Moments of a positive wave function for a particle on the 3-sphere

(a) A particle on the unit 3-sphere has H = −∇² + V with V = −2 cos²θ (ħ²/2m = 1), where θ is the angle from a pole. E₀ is its lowest energy. Enclose E₀ by the method of Handy and Bessis, with no trial state.
(b) As in (a), with V = −4 cos²θ.

Bounds are rounded outwards (lower ones down, upper ones up). Gaps and percentages come from the rounded numbers as printed.

(a) The ground state has no node, so work among functions of θ alone. Here ∇²ψ = ψ″ + 2ψ′ cot θ, with weight sin²θ. With c = cos θ ∈ [−1, 1], V = −2c².

The lowest eigenfunction ψ is positive, so μₙ = (c²ⁿ, ψ) are moments of a positive measure; set μ₀ = 1. Moving H onto the test function gives Eμₙ = (Hc²ⁿ, ψ), which fixes each next moment.

Eμ₀ = −2μ₁ gives μ₁ = −E/2. As 1 − c² ≥ 0, μ₀ − μ₁ ≥ 0, that is E ≥ −2. As c² ≥ 0, μ₁ ≥ 0, that is E ≤ 0.

Eμ₁ = −2μ₀ + 8μ₁ − 2μ₂ gives μ₂ = (E² − 8E − 4)/4. As c²(1 − c²) ≥ 0, μ₁ − μ₂ ≥ 0, that is −E² + 6E + 4 ≥ 0. Its real zeros are near −0.60555 and 6.61. It is negative on [−2, −0.606], so E₀ > −0.606. By Cauchy–Schwarz, μ₀μ₂ − μ₁² ≥ 0, that is E ≤ −0.5.

Eμ₂ = −12μ₁ + 24μ₂ − 2μ₃ gives μ₃ = (−E³ + 32E² − 164E − 96)/8. By Cauchy–Schwarz with weight 1 − c², (μ₀ − μ₁)(μ₂ − μ₃) − (μ₁ − μ₂)² ≥ 0, that is −4E³ + 15E² + 84E + 40 ≥ 0. Its real zeros are near −2.68, −0.534471 and 6.97. It is negative on [−0.606, −0.5345], so E₀ > −0.5345. By Cauchy–Schwarz with weight c², μ₁μ₃ − μ₂² ≥ 0, that is −4E³ + 27E² + 8E − 4 ≥ 0. Its real zeros are near −0.532500, 0.268 and 7.01. It is negative on [−0.5325, −0.5], so E₀ < −0.5325.

Eμ₃ = −30μ₂ + 48μ₃ − 2μ₄ gives μ₄ = (E⁴ − 80E³ + 1640E² − 7296E − 4368)/16. By Cauchy–Schwarz with weight c² − c⁴, (μ₁ − μ₂)(μ₃ − μ₄) − (μ₂ − μ₃)² ≥ 0, that is −6E⁵ + 211E⁴ − 1852E³ + 3676E² + 6720E + 2240 ≥ 0. Its real zeros are near −0.681, −0.533245, 6.37, 7.02 and 23.0. It is negative on [−0.5345, −0.5333], so E₀ > −0.5333. By Cauchy–Schwarz with weight c⁴, μ₂μ₄ − μ₃² ≥ 0, that is −2E⁵ + 77E⁴ − 816E³ + 2224E² + 2720E + 688 ≥ 0. Its real zeros are near −0.533221, −0.422, 7.02, 9.49 and 22.9. It is negative on [−0.5332, −0.5325], so E₀ < −0.5332.

So −0.533300 ≤ E₀ ≤ −0.533200, a gap of 0.0068% of the zero-point energy (1.47). Numerically (uncertified) E₀ ≈ −0.5332332. On the same scale the lower bounds −2.000000, −0.606000, −0.534500 and −0.533300 miss it by 100%, 5.0%, 0.086% and 0.0045%, and the upper bounds 0.000000, −0.500000, −0.532500 and −0.533200 by 36%, 2.3%, 0.050% and 0.0023%.

(b) With c = cos θ ∈ [−1, 1], V = −4c².

Eμ₀ = −4μ₁ gives μ₁ = −E/4. As 1 − c² ≥ 0, μ₀ − μ₁ ≥ 0, that is E ≥ −4. As c² ≥ 0, μ₁ ≥ 0, that is E ≤ 0.

Eμ₁ = −2μ₀ + 8μ₁ − 4μ₂ gives μ₂ = (E² − 8E − 8)/16. As c²(1 − c²) ≥ 0, μ₁ − μ₂ ≥ 0, that is −E² + 4E + 8 ≥ 0. Its real zeros are near −1.4641 and 5.46. It is negative on [−4, −1.47], so E₀ > −1.47. By Cauchy–Schwarz, μ₀μ₂ − μ₁² ≥ 0, that is E ≤ −1.

Eμ₂ = −12μ₁ + 24μ₂ − 4μ₃ gives μ₃ = (−E³ + 32E² − 136E − 192)/64. By Cauchy–Schwarz with weight 1 − c², (μ₀ − μ₁)(μ₂ − μ₃) − (μ₁ − μ₂)² ≥ 0, that is −2E³ − E² + 64E + 72 ≥ 0. Its real zeros are near −5.27, −1.15204 and 5.93. It is negative on [−1.47, −1.153], so E₀ > −1.153. By Cauchy–Schwarz with weight c², μ₁μ₃ − μ₂² ≥ 0, that is −2E³ + 11E² + 8E − 8 ≥ 0. Its real zeros are near −1.134403, 0.583 and 6.05. It is negative on [−1.1344, −1], so E₀ < −1.1344.

Eμ₃ = −30μ₂ + 48μ₃ − 4μ₄ gives μ₄ = (E⁴ − 80E³ + 1552E² − 5376E − 8256)/256. By Cauchy–Schwarz with weight c² − c⁴, (μ₁ − μ₂)(μ₃ − μ₄) − (μ₂ − μ₃)² ≥ 0, that is −3E⁵ + 91E⁴ − 552E³ − 176E² + 4416E + 4288 ≥ 0. Its real zeros are near −1.80, −1.141103, 5.20, 6.08 and 22.0. It is negative on [−1.153, −1.1412], so E₀ > −1.1412. By Cauchy–Schwarz with weight c⁴, μ₂μ₄ − μ₃² ≥ 0, that is −E⁵ + 37E⁴ − 368E³ + 672E² + 2368E + 1216 ≥ 0. Its real zeros are near −1.140681, −0.729, 6.08, 11.1 and 21.7. It is negative on [−1.1406, −1.1344], so E₀ < −1.1406.

So −1.14120 ≤ E₀ ≤ −1.14060, a gap of 0.021% of the zero-point energy (2.86). Numerically (uncertified) E₀ ≈ −1.140892. On the same scale the lower bounds −4.00000, −1.47000, −1.15300 and −1.14120 miss it by 100%, 12%, 0.42% and 0.011%, and the upper bounds 0.00000, −1.00000, −1.13440 and −1.14060 by 40%, 4.9%, 0.23% and 0.010%.